Bounds from concavity in the Hubbard model on the zigzag ladder at n = 1

Spin-½ electrons move on an infinite one-dimensional lattice. The bonds are of two types:
  α (first neighbours): j–(j+1)
  β (second neighbours): j–(j+2)
Each site has four bonds.

  H = −Σ_bonds t T_ij + Σ_sites U d_i,

with T_ij = Σ_σ (c†_iσ c_jσ + h.c.), n_i = n_i↑ + n_i↓ and d_i = n_i↑ n_i↓. Here t = 1 and U = 5. There is n = 1 electron per site, and e is the ground-state energy per site. What do energy bounds at other values of U prove about w = ⟨∂H/∂U⟩ per site, in any ground state at U = 5?

Bounds on e and w are rounded outwards (lower ones down, upper ones up), and a tiny safety margin can shift even round values. Gaps come from the printed numbers.

Here w = ⟨d_i⟩, averaged over equivalent terms. The ground state at U = 5 is a trial state at any other U, so e(U) ≤ e(5) + (U − 5)w. A lower bound at a larger U therefore limits w from below, and one at a smaller U from above.

Lower bounds come from Anderson's argument. In a symmetry-averaged state equivalent terms have equal means, so one cell of H − μ Σ n_i has the same mean as any cluster operator h with the same total coefficient for each type of term. That mean is at least the lowest level of h over all particle numbers. The coefficients are optimized on the sites 0 1 2 3, and then on 0 1 2 3 4 5 6 7, there with T_ij and S_i·S_j allowed on further pairs (S_i the spin at i), in 9 s a point. Upper bounds are from matrix-product states of bond dimension up to 56. The gap between the two is given relative to the energy that the upper bound gains over uncorrelated sites, filled at random so as to minimize just the on-site terms. These have energy 0.

At U = 5, with sites numbered from 1 as listed, the coefficients on four sites, at μ = 3.66, round to
  h = −0.75(T_12 + T_34)/2 − 0.25 T_23 − (T_13 + T_24)/2 + 1.23(d_1 + d_4)/2 + 3.77(d_2 + d_3)/2 − 1.19(n_1 + n_4)/2 − 2.47(n_2 + n_3)/2.
With 0, 1, 2, … electrons the lowest levels are about 0.00, −2.02, −3.74, −4.35, −4.857, −4.852, −4.42, −3.43, −2.32. The proved minimum gives e ≥ −4.8566 + 3.66 ≥ −1.197.

At U = 10, the coefficients on four sites, at μ = 5, round to
  h = −0.64(T_12 + T_34)/2 − 0.36 T_23 − (T_13 + T_24)/2 + 1.43(d_1 + d_4)/2 + 8.57(d_2 + d_3)/2 − 0.79(n_1 + n_4)/2 − 4.21(n_2 + n_3)/2.
The levels are about 0.00, −2.75, −4.88, −5.39, −5.783, −5.42, −4.74, −2.55, 0.00. The proved minimum gives e ≥ −5.7832 + 5 ≥ −0.784.

The table's other lower bounds, including all those on 8 sites, come from separate certificates that are not shown. Unless stated otherwise, what follows uses the better lower bound in each row.
U | lower bound, 4 sites | lower bound, 8 sites | upper bound | gap
0 | −2.001 | −1.708 | – | –
1.25 | −1.743 | −1.415 | – | –
2.5 | −1.530 | −1.159 | −1.030 | 13%
3.75 | −1.350 | −0.938 | – | –
5 | −1.197 | −0.753 | −0.651 | 16%
7.5 | −0.957 | −0.522 | – | –
10 | −0.784 | −0.401 | −0.364 | 10%
15 | −0.563 | −0.272 | – | –
20 | −0.434 | −0.205 | – | –

The chords from U = 5 are:
  to 0: w ≤ (−0.651 + 1.708)/5 ≤ 0.212
  to 1.25: w ≤ (−0.651 + 1.415)/3.75 ≤ 0.204
  to 2.5: w ≤ (−0.651 + 1.159)/2.5 ≤ 0.204
  to 3.75: w ≤ (−0.651 + 0.938)/1.25 ≤ 0.230
  to 7.5: w ≥ (−0.522 + 0.651)/2.5 ≥ 0.051
  to 10: w ≥ (−0.401 + 0.651)/5 ≥ 0.050
  to 15: w ≥ (−0.272 + 0.651)/10 ≥ 0.037
  to 20: w ≥ (−0.205 + 0.651)/15 ≥ 0.029
So 0.051 ≤ w ≤ 0.204, from U = 7.5 and 2.5. The trial state has 0.113 (uncertified). With four sites the range is 0.014 to 0.270. The short chord to 3.75 is not the best, and over so small a step the gap 0.102 amounts to 0.082 in w.

At U = 2.5 the best chords go to 5 and 0: w ≥ (−0.753 + 1.030)/2.5 ≥ 0.110 and w ≤ (−1.030 + 1.708)/2.5 ≤ 0.272, against 0.185 in the trial state.
At U = 10 the best chords go to 15 and 7.5: w ≥ (−0.272 + 0.364)/5 ≥ 0.018 and w ≤ (−0.364 + 0.522)/2.5 ≤ 0.064, against 0.032 in the trial state.
Thus w falls by at least 0.046 from U = 2.5 to 10. Concavity also fills in the table: e(6.25) is at least the average of −0.753 and −0.522, so at least −0.638, and at most −0.651 + 1.25 × (0.204) ≤ −0.396.